Ground-state conditions on ⟨ZZ⟩ for the spin-1/2 XXZ model in a field on a modulated simple cubic lattice, J = (1, 0.4), Δ = 0.5, h = 1.5

Spins 1/2 with Pauli matrices X, Y, Z sit on an infinite simple cubic lattice with a periodic pattern of couplings. Its 3D cell has three sites (A1 to A3), and A3(0,0,1) is A3 shifted by (0,0,1) cells. Each cell's nine bonds form two symmetry classes:
class 1, J₁ = 1: A1–A2, A1–A3, A2–A3(0,0,1) (making chains)
class 2, J₂ = 0.4: A1–A2(1,0,0), A1–A2(1,−1,0), A1–A3(0,−1,0), A1–A3(1,−1,0), A2–A3(−1,0,1), A2–A3(0,−1,1) (making a connected net)
H = Σ J (XᵢXⱼ + YᵢYⱼ + Δ ZᵢZⱼ) − h Σ Zᵢ counts each bond once, with Δ = 0.5 and h = 1.5. Bound z₂, the mean of ⟨ZZ⟩ over the class-2 bonds, from both sides, for every periodic state that has the least energy per site, e.

Bounds and ranges are rounded outwards (lower ends down, upper ends up), and a tiny safety margin can shift even round values. Widths and percentages come from the printed numbers.

Let t₁, t₂ be the means of ⟨XX + YY⟩ over each class, z₁, z₂ those of ⟨ZZ⟩ over each class and m that of ⟨Z⟩ over the sites. Then e = t₁ + 0.8 t₂ + 0.5 z₁ + 0.4 z₂ − 1.5 m. Averaged over spin rotations about z, a bond has ⟨XX⟩ = ⟨YY⟩ = t/2. A ground state is stationary, ⟨[H, O]⟩ = 0 for any local O. It is also stable, ⟨P†[H, P]⟩ ≥ 0, as no local operator P can lower its energy (Bratteli–Kishimoto–Robinson). Both conditions are linear in the state, so they survive averaging over symmetries.

Call A1 site 0 and its neighbours A2, A3, A2(1,0,0), A3(0,−1,0), A2(1,−1,0), A3(1,−1,0) sites 1 to 6. Then
  [H, X₀]/2i = −1.5 Y₀ + 0.5 Y₀Z₁ + 0.5 Y₀Z₂ + 0.2 Y₀Z₃ + 0.2 Y₀Z₄ + 0.2 Y₀Z₅ + 0.2 Y₀Z₆ − Z₀Y₁ − Z₀Y₂ − 0.4 Z₀Y₃ − 0.4 Z₀Y₄ − 0.4 Z₀Y₅ − 0.4 Z₀Y₆
  [H, Y₀]/2i = 1.5 X₀ − 0.5 X₀Z₁ − 0.5 X₀Z₂ − 0.2 X₀Z₃ − 0.2 X₀Z₄ − 0.2 X₀Z₅ − 0.2 X₀Z₆ + Z₀X₁ + Z₀X₂ + 0.4 Z₀X₃ + 0.4 Z₀X₄ + 0.4 Z₀X₅ + 0.4 Z₀X₆
For P = aX₀ + ibY₀, stability reads a²(1.5 m − z₁ − 0.8 z₂ − t₁ − 0.8 t₂) + 2ab(−1.5 + 1.8 m) + b²(1.5 m − z₁ − 0.8 z₂ − t₁ − 0.8 t₂) ≥ 0 for all real a and b. In particular a = ±b gives 6.6 m − 2z₁ − 1.6 z₂ − 2t₁ − 1.6 t₂ − 3 ≥ 0 and −0.6 m − 2z₁ − 1.6 z₂ − 2t₁ − 1.6 t₂ + 3 ≥ 0.

Any state bounds e from above. These repeat a unit along the given cell vectors, perhaps with commuting or disjoint gates on top, so that interval arithmetic can evaluate them on the infinite lattice.
optimized unit | repeated by | e ≤
six unentangled spins | (1,0,0) (0,1,0) (0,0,2) | −2.0083
six spins with 18 commuting gates exp(−iθSᶻSᶻ), one a bond, in local axes | (1,0,0) (0,1,0) (0,0,2) | −2.2205
one 12-site cluster | (1,0,0) (1,−2,0) (0,1,−2) | −2.1725
two 12-site clusters joined by five 4-site and one 2-site gate | (2,−2,0) (1,1,0) (0,0,2) | −2.2032

The matrix ⟨P†Q⟩ over any list of operators is positive semidefinite in every state. A ground state averaged over symmetries keeps its energy, so entries can be equated under translations and 6 point operations, and many vanish or coincide by spin symmetries and time reversal. Optimizing over the remaining entries, or moments, is a semidefinite program, whose dual certificate is verified in interval arithmetic. The list is centred on A1, with 1 included, and reach is the sum of an operator's sites' distances from the centre, in bonds. This positivity uses X, Y, Z to reach 2 (75); H's own bond strings to reach 3 (108); other Pauli strings on bonds to reach 1 (36). Stability uses X, Y, Z to reach 1 (21); bond strings to reach 1 (54). The equations come from those short products O of two listed operators whose commutator needs no new moment. Each row minimizes and maximizes z₂, and also e where no trial energy is assumed.
row | constraints | moments | equations | z₂ | width, of the possible 2 | e | seconds for z₂
1 | positivity, and e at most the unentangled state's | 1009 | 0 | −0.558 to 0.296 | 43% | ≥ −2.3892 | 1
2 | positivity, and e at most the best trial state's | 1009 | 0 | −0.357 to 0.171 | 26% | ≥ −2.3892 | 1
3 | positivity and stationarity, with no trial state | 1009 | 5 | −1.000 to 1.000 | 100% | −2.3892 to 2.4553 | 0.9
4 | row 3, and stability for P on one site | 1009 | 5 | −1.000 to 0.900 | 95% | −2.3892 to −0.6249 | 2
5 | row 3, and stability for sums of one-site operators | 1009 | 5 | −0.886 to 0.706 | 80% | −2.3892 to −0.6593 | 1
6 | row 5, with bond strings in those sums | 1364 | 26 | −0.821 to 0.494 | 66% | −2.3892 to −0.9040 | 3
7 | row 6 without stationarity | 1364 | 0 | −0.822 to 0.495 | 66% | −2.3892 to −0.9036 | 3
8 | row 6, and e at most the best trial state's | 1364 | 26 | −0.357 to 0.166 | 26% | ≥ −2.3892 | 5
9 | row 8 with longer lists | 2640 | 49 | −0.245 to 0.128 | 19% | ≥ −2.3303 | 28

Row 9 takes X, Y, Z to reach 3 (189); other Pauli strings on bonds to reach 3 (216) for positivity. The trial energy alone (row 2) leaves a window of 0.528, stability and stationarity alone (row 6) leave 1.315, and together (row 8) they leave 0.523. With no wavefunction at all, the conditions prove e ≤ −0.9040, which is weaker than even the unentangled state.

The rows' certificates aren't printed. Row 9 gives the best lower bound on e, and a trial state the best upper one. So −2.3303 ≤ e ≤ −2.2205, which is 0.2122 to 0.3220 below the unentangled state's −2.0083. Diagonalizing 15 sites with periods (2,−1,−1) (1,0,1) (1,−2,0) gives an uncertified −1.7242, which the upper bound rules out for the infinite lattice.
The result is −0.245 ≤ z₂ ≤ 0.128, from row 9. The unentangled state has 0.077, and the best trial state has −0.016. Row 8 also bounds other symmetry-averaged means:
mean | proved range
t₁ | −1.343 to −0.874
t₂ | −1.119 to −0.516
z₁ | −0.539 to 0.056
XX on A1–A1(1,0,0) (2 steps apart) | 0.160 to 0.612
XX on A1–A2(0,0,−1) (2 steps apart) | 0.172 to 0.643
XX on A1–A1(0,0,1) (3 steps apart) | −0.815 to 0.215

At other fields, row 6 needs no trial state to give:
h | z₂ | e | width of e's range, relative to its lower end
0.5 | −0.824 to 0.394 | −2.2469 to −0.6485 | 71%
1 | −0.824 to 0.428 | −2.2986 to −0.7191 | 69%
2 | −0.771 to 0.577 | −2.5203 to −1.2159 | 52%
2.5 | −0.602 to 0.669 | −2.6931 to −1.6212 | 40%
3.5 | −0.112 to 1.000 | −3.1469 to −2.5999 | 17%